Glauber dynamics of a lattice gas on the checkerboard lattice

Every site of the checkerboard lattice (each site has 4 axial bonds and 2 diagonal bonds) has a particle (●) or none (○). A configuration's weight has a factor 1/2 per axial bond with both ends occupied, 2 per diagonal bond with both ends occupied and 3 per particle. At rate 1 each site is redrawn given the rest. Bound the generator's least nonzero decay rate Δ, for all large periodic systems whose sides are multiples of 6 cells.

All bounds and ranges are rounded outwards (lower limits down, upper ones up). The percentage width comes from the printed bounds.

Dobrushin's bound. A one-site difference between two coupled copies heals at rate 1. It spreads to a neighbour no faster than its influence, the total variation by which it changes that neighbour's law. So Δ ≥ 1 − Σ influence. Throughout, outside neighbours are treated as independent, even if shared or adjacent, which only adds cases. A site's law, as one neighbour (the partner) changes, with one row for each value of its odds:
other neighbours | odds ●:○ without the partner | P(●) if the partner is ●, ○ | influence
axial bond:
axial ●●●, diagonal ●● | 3:2 | 3/7, 3/5 | 6/35
axial ●●●, diagonal ●○ | 3:4 | 3/11, 3/7 | 12/77
axial ●●●, diagonal ○○ | 3:8 | 3/19, 3/11 | 24/209
axial ●●○, diagonal ●● | 3:1 | 3/5, 3/4 | 3/20
axial ●○○, diagonal ●● | 6:1 | 3/4, 6/7 | 3/28
axial ○○○, diagonal ●● | 12:1 | 6/7, 12/13 | 6/91
diagonal bond:
axial ●●●●, diagonal ● | 3:8 | 3/7, 3/11 | 12/77
axial ●●●●, diagonal ○ | 3:16 | 3/11, 3/19 | 24/209
axial ●●●○, diagonal ● | 3:4 | 3/5, 3/7 | 6/35
axial ●●○○, diagonal ● | 3:2 | 3/4, 3/5 | 3/20
axial ●○○○, diagonal ● | 3:1 | 6/7, 3/4 | 3/28
axial ○○○○, diagonal ● | 6:1 | 12/13, 6/7 | 6/91
Here 1 − (4·6/35 + 2·6/35) is −1/35, so it fails.

Pairs. Minus the generator is a sum H of projectors hₓ = 1 − (conditional average over site x), which commute unless adjacent, so H² ≥ H + Σ{h,h′} over bonds. Also {h,h′} ≥ −c(h + h′), with c the two sites' maximal correlation given the rest. The largest distinct values:
bond | their odds without each other | joint weights | c²
axial | 3:2, 3:2 | [[9,12], [12,8]] | 72²/(21·20·21·20) = 36/1225
diagonal | 3:4, 3:4 | [[9,6], [6,8]] | 36²/(15·14·15·14) = 36/1225
So the largest c on each bond equals the largest influence, and this gains nothing on Dobrushin.

The coefficient of h may depend on the other sites, which h leaves alone. An exact check shows {h,h′} + ah + a′h′ ≥ 0 with these a, listed by the site's odds without its partner, for partner ●, ○:
diagonal bond: 3:8 → 0.165, 0.182; 3:16 → 0.132, 0.175; 6:1 → 0.161, 0.036; 3:4 → 0.181, 0.163; 3:2 → 0.18, 0.119; 3:1 → 0.164, 0.074
axial bond: 3:2 → 0.153, 0.192; 3:4 → 0.158, 0.156; 3:8 → 0.148, 0.108; 6:1 → 0.093, 0.186; 12:1 → 0.058, 0.156; 3:1 → 0.13, 0.199
Over its bonds, a site's a add up, for example, to 2·0.165 + 4·0.153 = 0.942 amid axial ●●●●, diagonal ●●; 2·0.181 + 0.192 + 3·0.13 = 0.944 amid axial ●●●○, diagonal ●●; 0.165 + 0.163 + 3·0.153 + 0.156 = 0.943 amid axial ●●●○, diagonal ●○; 2·0.18 + 2·0.093 + 2·0.199 = 0.944 amid axial ●●○○, diagonal ●●; 0.181 + 0.119 + 2·0.192 + 2·0.13 = 0.944 amid axial ●●○○, diagonal ●○; 2·0.182 + 3·0.158 + 0.108 = 0.946 amid axial ●●●○, diagonal ○○; 2·0.163 + 2·0.153 + 2·0.156 = 0.944 amid axial ●●○○, diagonal ○○; 2·0.119 + 3·0.192 + 0.13 = 0.944 amid axial ●○○○, diagonal ○○. The largest possible sum is 0.946, so Δ ≥ 0.054.

Clusters. A semidefinite program shares the products in H² among the bonds and the connected sets of k sites, so that each set's Σb{h,h′} + Σah is ≥ 0 for every boundary. Then Δ ≥ 1 − Σa, summed over the sets that contain a site.
k | shapes | boundary cases | Δ ≥ (each a constant) | Δ ≥ (each a depends on the neighbours) | unknowns in the latter | seconds
2 | 2 | 42 | fails (≈ −0.029) | 0.0591 | 24 | 0.08
3 | 4 | 507 | 0.0170 | 0.0910 | 166 | 2
Without the positive products of non-neighbours, k = 3 gives 0.0893.

Upper bound. Δ ≤ ⟨H²⟩/⟨H⟩ for any test function. Take Σεₓuₓ, with u = 1, 0 on ●, ○ and ε changing sign across axial bonds only. With dₓ = hₓuₓ, the ratio is 1 + 2Σ_bonds Re(ε*ε′)⟨dd′⟩/Σ_sites |ε|²⟨d²⟩. Each average lies between its extremes over all boundary conditions of a surrounding patch:
patch | ⟨d²⟩ | ⟨dd′⟩ axial | ⟨dd′⟩ diagonal | Δ ≤
10 sites (0.06 s) | 0.139 to 0.214 | 0.0199 to 0.0322 | −0.0326 to −0.0155 | 0.484
14 sites (0.1 s) | 0.146 to 0.211 | 0.0214 to 0.0313 | −0.0315 to −0.0172 | 0.432
20 sites (2 s) | 0.159 to 0.206 | 0.0232 to 0.0302 | −0.0309 to −0.0197 | 0.359
Per cell, the last is 1 + (−8·0.0232 − 4·0.0197)/(2·0.206). So 0.0910 ≤ Δ ≤ 0.359, a width of 75% of the upper bound.